Two unequal rooms joined by two doors

The hard box 0 < x < 9, 0 < y < 5 has a thin hard wall at x = 5, open for 0 < y < 1 and 2 < y < 4. Bound the lowest levels of the continuum −∇².

Bounds, including those on the lowest level's shift, are rounded outwards (lower ones down, upper ones up). Gaps, percentages and the shift come from the printed numbers.

Without the wall, the first levels are 106π²/2025 = 0.5166 and 181π²/2025 = 0.8822. With the doors shut, the first is 2π²/25 = 0.789568. At energy E, the mode sin qy with q = mπ/5 has κ = √(q² − E), and with unit value at the wall and zero at both ends, its slope drops there by D = κ(coth 5κ + coth 4κ).

Weinstein's method lowers the levels by relaxing ψ = 0 on the wall to the single condition ∫gψ dy = 0. Take g = 5 on (1, 1.25), 4 on (1.25, 1.75), 12 on (1.75, 2), 10 on (4, 4.25) and 2 on (4.25, 5), so that G = ∫g sin qy dy = [5 cos(q) − cos(5q/4) + 8 cos(7q/4) − 12 cos(2q) + 10 cos(4q) − 8 cos(17q/4) − 2 cos(5q)]/q. At E = 0.713:

m | κ | D | G | G²/D ≤
1 | 0.564106i | −2.1577 | 6.8430 | −21.70
2 | 0.9307 | 1.863 | 2.339 | 2.94
3 | 1.685 | 3.370 | 3.878 | 4.47
4 | 2.367 | 4.734 | −6.702 | 9.49
5 | 3.026 | 6.052 | −1.366 | 0.31
6 | 3.674 | 7.348 | −0.697 | 0.07
7 | 4.3164 | 8.633 | 1.341 | 0.21
8 | 4.955 | 9.910 | 2.257 | 0.52
9 | 5.591 | 11.18 | −3.045 | 0.83
10 | 6.226 | 12.45 | 0.159 | 0.01

The later terms add at most 2.66, for a total of at most −0.19. A negative total means that the constraint removes the one level below E, so λ₁ ≥ 0.713. From above, let ψ solve −∇²ψ = Eψ in each room. Across the doors it is piecewise linear, with 0 at the ends and 1 at 0.5, 6 at 2.5, 6 at 3 and 5 at 3.5. Its transform is F = [4 sin(q/2) − 2 sin(q) − 12 sin(2q) + 12 sin(5q/2) + 2 sin(3q) + 8 sin(7q/2) − 10 sin(4q)]/q². At E = 0.731:

m | κ | D | F | F²D ≤
1 | 0.57984i | −2.884 | 7.964 | −182.9
2 | 0.9209 | 1.843 | −3.722 | 25.6
3 | 1.680 | 3.360 | −3.329 | 37.3
4 | 2.3634 | 4.727 | 4.199 | 83.4
5 | 3.023 | 6.046 | 0.811 | 4.0
6 | 3.6717 | 7.343 | −0.669 | 3.3
7 | 4.3143 | 8.629 | −0.039 | 0.1
8 | 4.9533 | 9.907 | −0.184 | 0.4
9 | 5.590 | 11.18 | 1.134 | 14.4
11 | 6.858 | 13.72 | −0.759 | 8.0

The modes that the table skips have F = 0. The later terms add at most 4.4, for a total of at most −2. This has the sign of ∫|∇ψ|² − Eψ², so λ₁ ≤ 0.731. With several functions of each kind the sums become matrices, whose negative eigenvalues count the levels. The first row below starts afresh, with a constant g on each piece of wall and a single hat function in each door, and later rows subdivide these, most finely near the wall's tips.

functions g, ψ | λ₁ | λ₂ | λ₃ | λ₄ | λ₁'s gap/shift | time
2, 2 | 0.697 to 0.743 | 0.922 to 0.950 | 1.65 to 1.78 | 1.953 to 1.970 | 66% | 0.1 s
7, 7 | 0.714 to 0.725 | 0.9308 to 0.9372 | 1.697 to 1.723 | 1.956 to 1.961 | 16% | 0.1 s
14, 14 | 0.7179 to 0.7207 | 0.9331 to 0.9348 | 1.707 to 1.715 | 1.957 to 1.959 | 4.0% | 0.2 s
31, 31 | 0.71914 to 0.71937 | 0.9338 to 0.9340 | 1.710 to 1.711 | 1.958 to 1.959 | 0.33% | 0.5 s

The shift of λ₁ from the shut room is 0.07019 to 0.07043, and the table divides by the first. That is 26% of what removing the wall would give, with 60% of it open.